Ising chain, with J₁, J₂, K, L and h

An infinite chain has spins σ = ±1. The energy is the sum over i of w = J₁σᵢ₋₁σᵢ + J₂σᵢ₋₂σᵢ + Kσᵢ₋₃σᵢ₋₂σᵢ₋₁σᵢ + Lσᵢ₋₄σᵢ₋₃σᵢ₋₁σᵢ − hσᵢ. Bound the least energy per site, E₀, over all sequences, for (J₁, J₂, K, L, h) = (9, −7, 4, 4, 1), (4, 1, −1, 1, 5) and (3, −1, 2, 3, 1).

A sequence is a walk v → v′ on 16 states, the last four symbols, and w(x) is the cost of appending x. For any function u, u(v′) − u(v) telescopes, so E₀ ≥ min [w + u(v′) − u(v)] over all steps. Any cycle's mean cost is an upper bound, and the best u reaches the minimum mean cycle.

For (9, −7, 4, 4, 1), no step is cheaper than appending + to +++−, so E₀ ≥ −9 − 7 − 4 − 4 − 1 = −25. Howard's policy iteration chooses one step p from each state, at first the cheapest. It keeps the best cycle, reroutes the states that miss it, and solves u(v) = w − (cycle mean) + u(v′) along p. The next round takes the steps of least w + u(v′). The table gives each round's p, after rerouting, and its u.

v | w(+) | w(−) | p₁ | u₁ | p₂ | u₂
++++ | 9 | −9 | − | −25 | − | −2/3
+++− | −25 | 25 | + | −24 | + | 0
++−+ | 15 | −15 | − | −7 | − | 50/3
++−− | −3 | 3 | + | −10 | + | 14
+−++ | −7 | 7 | + | −16 | + | 26/3
+−+− | −9 | 9 | + | 0 | + | 70/3
+−−+ | 15 | −15 | − | −15 | − | 26/3
+−−− | −3 | 3 | + | −18 | + | 6
−+++ | 1 | −1 | − | −17 | − | 22/3
−++− | −17 | 17 | + | −16 | + | 8
−+−+ | 7 | −7 | − | 1 | + | 24
−+−− | 5 | −5 | − | −15 | − | 28/3
−−++ | 1 | −1 | − | −9 | − | 46/3
−−+− | −17 | 17 | + | −8 | + | 46/3
−−−+ | 23 | −23 | − | −23 | − | 2/3
−−−− | −11 | 11 | + | −26 | + | −2

Gaps are relative to the full range of the energy per site, from the minimum to the maximum mean cycle, 58/3.
Round 1: repeating (+−) gives E₀ ≤ −8. The worst step, −+−+ → +−++, gives E₀ ≥ 7 − 16 − 1 = −10, a gap of 10%.
Round 2: repeating (+−+++−) gives E₀ ≤ −25/3. Take u = u₂. Then no excess Δ = w + u(v′) − u(v) + 25/3 is negative:

v | u | Δ(+) | Δ(−)
++++ | −2/3 | 52/3 | 0
+++− | 0 | 0 | 142/3
++−+ | 50/3 | 46/3 | 0
++−− | 14 | 0 | 10/3
+−++ | 26/3 | 0 | 44/3
+−+− | 70/3 | 0 | 10/3
+−−+ | 26/3 | 30 | 0
+−−− | 6 | 0 | 10/3
−+++ | 22/3 | 4/3 | 0
−++− | 8 | 0 | 94/3
−+−+ | 24 | 0 | 2/3
−+−− | 28/3 | 38/3 | 0
−−++ | 46/3 | 4/3 | 0
−−+− | 46/3 | 0 | 58/3
−−−+ | 2/3 | 46 | 0
−−−− | −2 | 0 | 58/3

Δ vanishes along +−+− → −+−+ → +−++ → −+++ → +++− → ++−+ → +−+−, which repeats (+++−+−), so E₀ = (J₂ − J₁ − K − L − h)/3 = −25/3. No other cycle ties. A cheapest fault, …(+++−+−) +− (+++−+−)…, pays 2/3 on −+−+ → +−+−. Now vary h ≥ 0 alone. As E₀ is concave, certificates at the crossings and limits (not shown) prove the whole table.

a ground state | E₀ | range
(+++−+−) | (−24 − h)/3 | 0 ≤ h ≤ 3
(++++−+−) | (−54 − 3h)/7 | 3 ≤ h ≤ 58/3
(++++−) | (−22 − 3h)/5 | 58/3 ≤ h ≤ 36
(+) | 10 − h | h ≥ 36

For (4, 1, −1, 1, 5), no step is cheaper than appending + to ++−−, so E₀ ≥ −4 − 1 − 1 − 1 − 5 = −12.

v | w(+) | w(−)
++++ | 0 | 0
+++− | −8 | 8
++−+ | 0 | 0
++−− | −12 | 12
+−++ | 0 | 0
+−+− | −8 | 8
+−−+ | −4 | 4
+−−− | −8 | 8
−+++ | −2 | 2
−++− | −6 | 6
−+−+ | −2 | 2
−+−− | −10 | 10
−−++ | 2 | −2
−−+− | −10 | 10
−−−+ | −2 | 2
−−−− | −10 | 10

Write the state as abde. A linear program finds the best polynomial u of each degree.
Karp's algorithm finds the cycle (++−+−), which gives E₀ ≤ −16/5. Gaps are relative to the full range, 66/5.
Degree 1, 4 coefficients: u = 5e/2 gives E₀ ≥ −7, a gap of 29%.
Degree 2, 10 coefficients: u = (4a + 49b + 94d + 135e − 35ab + 3ad + 6ae − 68bd − 26be − 103de)/36 gives E₀ ≥ −29/9, a gap of 0.17%.
Degree 3, 14 coefficients: u = (a + 12b + 23d + 38e − 10ab + ad − 17bd − 9be − 27de + 2abe)/10 gives E₀ ≥ −16/5. Then no excess Δ = w + u(v′) − u(v) + 16/5 is negative:

v | u | Δ(+) | Δ(−)
++++ | 7/5 | 16/5 | 12/5
+++− | 3/5 | 0 | 22/5
++−+ | 27/5 | 18/5 | 0
++−− | −31/5 | 2/5 | 10
+−++ | 29/5 | 0 | 0
+−+− | 11/5 | 0 | 26/5
+−−+ | 3 | 0 | 18/5
+−−− | −57/5 | 8 | 44/5
−+++ | 13/5 | 0 | 16/5
−++− | 13/5 | 0 | 2/5
−+−+ | 7 | 0 | 2/5
−+−− | −19/5 | 0 | 28/5
−−++ | 19/5 | 4 | 0
−−+− | −3/5 | 4/5 | 10
−−−+ | 7/5 | 18/5 | 16/5
−−−− | −69/5 | 42/5 | 66/5

Δ vanishes along +−+− → −+−+ → +−++ → −++− → ++−+ → +−+−, which repeats (++−+−), so E₀ = (J₂ + K + L − 3J₁ − h)/5 = −16/5. No other cycle ties. A cheapest fault, …(++−+−) +− (++−+−)…, pays 2/5 on −+−+ → +−+−. Now vary h ≥ 0 alone.

a ground state | E₀ | range
(+−) | −3 | 0 ≤ h ≤ 4
(++−+−) | (−11 − h)/5 | 4 ≤ h ≤ 13/2
(++++−+−) | (−5 − 3h)/7 | 13/2 ≤ h ≤ 10
(+) | 5 − h | h ≥ 10

For (3, −1, 2, 3, 1), no step is cheaper than appending + to +++−, so E₀ ≥ −3 − 1 − 2 − 3 − 1 = −10.

v | w(+) | w(−) | p₁ | u₁ | p₂ | u₂
++++ | 6 | −6 | − | 0 | − | 0
+++− | −10 | 10 | + | 16/7 | + | 2
++−+ | 4 | −4 | − | 60/7 | − | 8
++−− | −4 | 4 | + | 30/7 | + | 6
+−++ | −4 | 4 | + | 24/7 | + | 4
+−+− | 0 | 0 | + | 62/7 | − | 8
+−−+ | 2 | −2 | − | 32/7 | − | 6
+−−− | −2 | 2 | + | 2/7 | − | 2
−+++ | 0 | 0 | + | 26/7 | + | 4
−++− | −4 | 4 | + | 58/7 | + | 8
−+−+ | −2 | 2 | + | 36/7 | + | 6
−+−− | 2 | −2 | − | 2 | − | 4
−−++ | 2 | −2 | − | 10 | + | 10
−−+− | −6 | 6 | + | 20/7 | + | 4
−−−+ | 8 | −8 | − | −10/7 | − | 0
−−−− | −8 | 8 | + | −40/7 | + | −4

Gaps are relative to the full range, 12.
Round 1: repeating (−+−++++) gives E₀ ≤ −26/7. The worst step, +−+− → −+−−, gives E₀ ≥ 2 − 62/7 = −48/7, a gap of 26%.
Round 2: repeating (−+−−−−+−++++) gives E₀ ≤ −4. Take u = u₂. Then no excess Δ = w + u(v′) − u(v) + 4 is negative:

v | u | Δ(+) | Δ(−)
++++ | 0 | 10 | 0
+++− | 2 | 0 | 18
++−+ | 8 | 4 | 0
++−− | 6 | 0 | 4
+−++ | 4 | 0 | 12
+−+− | 8 | 2 | 0
+−−+ | 6 | 10 | 0
+−−− | 2 | 0 | 0
−+++ | 4 | 0 | 2
−++− | 8 | 0 | 6
−+−+ | 6 | 0 | 8
−+−− | 4 | 8 | 0
−−++ | 10 | 0 | 0
−−+− | 4 | 0 | 10
−−−+ | 0 | 22 | 0
−−−− | −4 | 0 | 12

Δ vanishes along −−+− → −+−+ → +−++ → −+++ → ++++ → +++− → ++−+ → +−+− → −+−− → +−−− → −−−+ → −−+−, which repeats (++++−+−−−+−), so E₀ = (3J₂ − J₁ − 5K − 9L − h)/11 = −4. Other cycles, such as (++++−+−−−−+−), have no excess either. In all, 13 steps on 12 states lie on such cycles. The largest eigenvalue of their adjacency matrix is the root 1.0622 of x¹² − x − 1, whose logarithm, 0.060, is the residual entropy per site. Now vary L alone.

a ground state | E₀ | range
(+−) | L − 2 | L ≤ −1/2
(+++−) | −5/2 | −1/2 ≤ L ≤ 1/2
(+++−+−) | (−7 − L)/3 | 1/2 ≤ L ≤ 5/4
(+++−+−−−+−) | (−10 − 3L)/5 | 5/4 ≤ L ≤ 25/12
(++++−+−−−+−) | (−17 − 9L)/11 | 25/12 ≤ L ≤ 3
(++++−+−−−−+−) | −1 − L | L ≥ 3